Necessary and sufficient conditions for the Gaussian shell of radius 1 to bind

In the continuum in three dimensions, H = −∇² − g v(r) (ħ = 1, mass ½), with v(r) = e^(−(r − 1)²). For angular momenta ℓ = 0, 1, 2, 4, 6, 7 and 8, bound the coupling at which the first bound state appears.

Bounds and their coefficients are rounded outwards (lower bounds down, sufficient couplings up). The table of lower bounds and the errors come from the printed numbers.

With t = ln r and λ = ℓ + ½, a sector binds exactly when some w(t), which stands for √r times the radial function, has ∫(w′² + λ²w²) dt < g∫q w² dt, where q = r²v. Hölder's inequality and the sharp Sobolev inequality on the line then require g^p I(p) ≥ C(2λ)^(2p−1), with I(p) = ∫q^p dt and C = p^p Γ(p)²/((p − 1)^(p−1) Γ(2p)) (Glaser–Martin–Grosse–Thirring). p = 1 is Bargmann's condition.

I(1) = ∫ r e^(−(r − 1)²) dr ≈ 1.81699, so g ≥ 1.1007λ
I(5/4) = ∫ r^(3/2) e^(−5(r − 1)²/4) dr ≈ 1.84475, so g ≥ 1.5798λ^(6/5)
I(3/2) = ∫ r²e^(−3(r − 1)²/2) dr ≈ 1.92365, so g ≥ 1.6510λ^(4/3)
I(2) = ∫ r³e^(−2(r − 1)²) dr ≈ 2.19415, so g ≥ 1.5590λ^(3/2)
I(3) = ∫ r⁵e^(−3(r − 1)²) dr ≈ 3.15528, so g ≥ 1.3165λ^(5/3)
I(4) = ∫ r⁷e^(−4(r − 1)²) dr ≈ 4.84828, so g ≥ 1.1563λ^(7/4)
I(6) = ∫ r¹¹e^(−6(r − 1)²) dr ≈ 12.5516, so g ≥ 0.97869λ^(11/6)
p → ∞ is Hardy's bound. q peaks at r ≈ 1.62, where dq/dr = 2r(1 + r − r²)e^(−(r − 1)²) vanishes, and q ≤ 1.7869 gives g ≥ 0.55962λ².

The resulting lower bounds on g are:
ℓ | p = 1 | 5/4 | 3/2 | 2 | 3 | 4 | 6 | ∞
0 | 0.550 | 0.6876 | 0.655 | 0.551 | 0.414 | 0.343 | 0.274 | 0.139
1 | 1.65 | 2.56 | 2.834 | 2.864 | 2.58 | 2.35 | 2.05 | 1.25
2 | 2.75 | 4.74 | 5.60 | 6.162 | 6.06 | 5.74 | 5.25 | 3.49
4 | 4.95 | 9.60 | 12.2 | 14.8 | 16.147 | 16.07 | 15.42 | 11.3
6 | 7.15 | 14.9 | 20.0 | 25.8 | 29.80 | 30.59 | 30.26 | 23.6
7 | 8.25 | 17.7 | 24.2 | 32.0 | 37.8 | 39.30 | 39.34 | 31.4
8 | 9.35 | 20.6 | 28.6 | 38.6 | 46.6 | 48.92 | 49.49 | 40.4

Martin's s-wave condition is g² ∫v dr ∫r²v dr ≥ 1. Here ∫v dr ≈ 1.63305 and ∫r²v dr ≈ 2.63352, so g ≥ 0.482.

Any trial w gives a sufficient coupling, the left side's integral over the right's. Calogero's has a kink at r = R, and the Sobolev optimizers are smooth.
ℓ = 0: √min(r/R, R/r) with R = 1.5 gives 1/1.3191, or 0.759. √sech(ln(r/1.4)) gives (3π/8)/1.65995, or 0.710.
ℓ = 1: min(r/R, R/r)^(3/2) with R = 1.5 gives 3/0.82878, or 3.62. sech(3 ln(r/1.5)/2) gives 4/1.35943, or 2.943.
ℓ = 2: min(r/R, R/r)^(5/2) with R = 1.6 gives 5/0.59113, or 8.46. sech(5 ln(r/1.5)/2) gives (20/3)/1.06093, or 6.284.
ℓ = 4: min(r/R, R/r)^(9/2) with R = 1.6 gives 9/0.36832, or 24.5. sech²(9 ln(r/1.5)/4) gives (72/5)/0.882691, or 16.314.
ℓ = 6: min(r/R, R/r)^(13/2) with R = 1.6 gives 13/0.26436, or 49.2. sech³(13 ln(r/1.6)/6) gives (832/35)/0.771663, or 30.81.
ℓ = 7: min(r/R, R/r)^(15/2) with R = 1.6 gives 15/0.23120, or 64.9. sech³(5 ln(r/1.6)/2) gives (192/7)/0.688655, or 39.83.
ℓ = 8: min(r/R, R/r)^(17/2) with R = 1.6 gives 17/0.20528, or 82.9. sech⁵(17 ln(r/1.6)/10) gives (8704/231)/0.756429, or 49.82.

A validated node count gives the true thresholds, and relative errors are measured from the middle of its interval. The table has them for the better upper bound and for the best finite p above. Its last columns share out the latter's loss, unless that is negligible, between the two inequalities, in the true state (uncertified).
ℓ | between | upper bound's error | p | its error | Hölder's share | Sobolev's
0 | 0.69290 and 0.69291 | 2.5% | 5/4 | 0.77% | 87% | 13%
1 | 2.9157 and 2.9158 | 0.93% | 2 | 1.8% | 73% | 27%
2 | 6.2469 and 6.2470 | 0.59% | 2 | 1.4% | 71% | 29%
4 | 16.2440 and 16.2441 | 0.43% | 3 | 0.60% | 71% | 29%
6 | 30.702 and 30.703 | 0.35% | 4 | 0.37% | 70% | 30%
7 | 39.607 and 39.608 | 0.56% | 6 | 0.68% | 57% | 43%
8 | 49.630 and 49.631 | 0.38% | 6 | 0.28% | 61% | 39%